The low levels of LiH₇⁹⁺ as a hexagonal bipyramid

Nuclei 1–6 (charge 1) are at height z = 0, 0.5 from the z axis, at azimuths 0°, 60°, …, 300°; nucleus 7 (charge 1) is at (0,0,0.6); nucleus 8 (charge 3) is at (0,0,−0.6). They are held fixed. An electron in ℝ³, at distances r₁, …, r₈ from them, has H = −½Δ − 1/r₁ − … − 1/r₇ − 3/r₈ in atomic units. Which levels lie below −3.92, and in what order?

Bounds are rounded outwards (lower ones down, upper ones up). Gaps come from the printed bounds, as does the estimate's percentage error, which is rounded down.

The point group C₆v makes the sites within {1–6} equivalent. Its 6 symmetry sectors are named here by a function that belongs to each, about the centroid, (s) being the invariant one and φ the azimuth; (x,y) and (xy) are 2-fold. The second level of (s) is called 2(s). One s orbital on each of the 8 sites spans 3×(s), (x,y), (xy) and (cos 3φ), and the 24 p orbitals span 4×(s), 5×(x,y), 3×(xy), 2×(cos 3φ), (sin 3φ) and (sin 6φ).

Charge 3 alone has shells at −9/2, −9/8 and −1/2, and the others add −8.52 at its site. First-order perturbation theory within each shell is uncertified, and its states needn't resemble the true ones. Matched to each sector's levels by rank, it puts 1(s) near −12.78, 2(s) near −6.847, 1(x,y) near −5.792, 3(s) near −4.674, 4(s) near −2.955, 5(s) near −2.884, 2(x,y) near −2.855, 1(xy) near −2.781 and 3(x,y) near −2.661.

By Birman–Schwinger, the levels below −(2.8)²/2 are as many as the eigenvalues above 2.8 of Σ ZᵢPᵢₙ/n, where Zᵢ is site i's charge and Pᵢₙ projects on its shell n of Sturmians (hydrogen orbitals with exponent 2.8) in the inner product of −½Δ + 3.92. Past shell N, replacing 1/n by 0 can only lower that count, and by 1/(N+1) only raise it. The larger count is finite once 10/(N+1) < 2.8, from N = 3 on. Interval arithmetic gives these numbers of levels in each sector, and of states in all:
N | (s) | (x,y) | (xy) | others | states | time
2 | ≥2 | ≥1 | ≥0 | ≥0 | ≥4 | 20 ms
3 | 3–8 | 1–4 | 0–2 | 0–1 | 5–21 | 50 ms
4 | 5 | 2–3 | 1 | 0 | 11–13 | 70 ms
6 | 5 | 3 | 1 | 0 | 13 | 0.1 s
So exactly 13 states, not counting spin, lie below −3.92.

Moving the exponent from 2.8 until a count changes encloses each level E.
level | N=4 (0.3 s) | N=8 (0.7 s) | N=13 (10 s) | functions | last gap/(−E)
1(s) | [−14.15, −13.80] | [−14.030, −13.974] | [−14.016, −14.000] | 695 | 0.1%
2(s) | [−10.23, −9.50] | [−10.021, −9.932] | [−9.996, −9.969] | 695 | 0.3%
3(s) | [−6.27, −5.96] | [−6.211, −6.199] | [−6.2079, −6.2057] | 695 | 0.04%
4(s) | [−6.19, −5.22] | [−5.937, −5.862] | [−5.915, −5.894] | 695 | 0.4%
5(s) | [−4.81, −4.01] | [−4.622, −4.568] | [−4.607, −4.593] | 695 | 0.3%
1(x,y) | [−8.90, −8.66] | [−8.861, −8.848] | [−8.8574, −8.8538] | 1095 | 0.04%
2(x,y) | [−5.31, −4.79] | [−5.243, −5.231] | [−5.2408, −5.2392] | 1095 | 0.03%
3(x,y) | [−4.46, −3.88] | [−4.371, −4.355] | [−4.3672, −4.3645] | 1095 | 0.06%
1(xy) | [−5.29, −4.80] | [−5.222, −5.210] | [−5.2195, −5.2175] | 1083 | 0.04%
Of 23 pairs of levels in different sectors, these columns order 17, 23 and 23. N = 13 proves 1(s) < 2(s) < 1(x,y) < 3(s) < 4(s) < 2(x,y) < 1(xy) < 5(s) < 3(x,y).

The first excitation, to 2(s), costs between 4.00 and 4.05. The first-order estimate wrongly puts 5(s) below 2(x,y) and 5(s) below 1(xy). The estimate −2.955 for 4(s) is at least 49% too high.

With all lengths times 2, N = 13 gives 1(s) in [−8.954, −8.857], 2(s) in [−7.115, −7.079], 1(x,y) in [−6.0945, −6.0893], 3(s) in [−5.001, −4.974], 4(s) in [−4.4547, −4.4480], 2(x,y) in [−4.3584, −4.3527], 1(xy) in [−4.4296, −4.4233], 5(s) in [−3.682, −3.645] and 3(x,y) in [−3.3672, −3.3647]. So on the way 2(x,y) crosses 1(xy).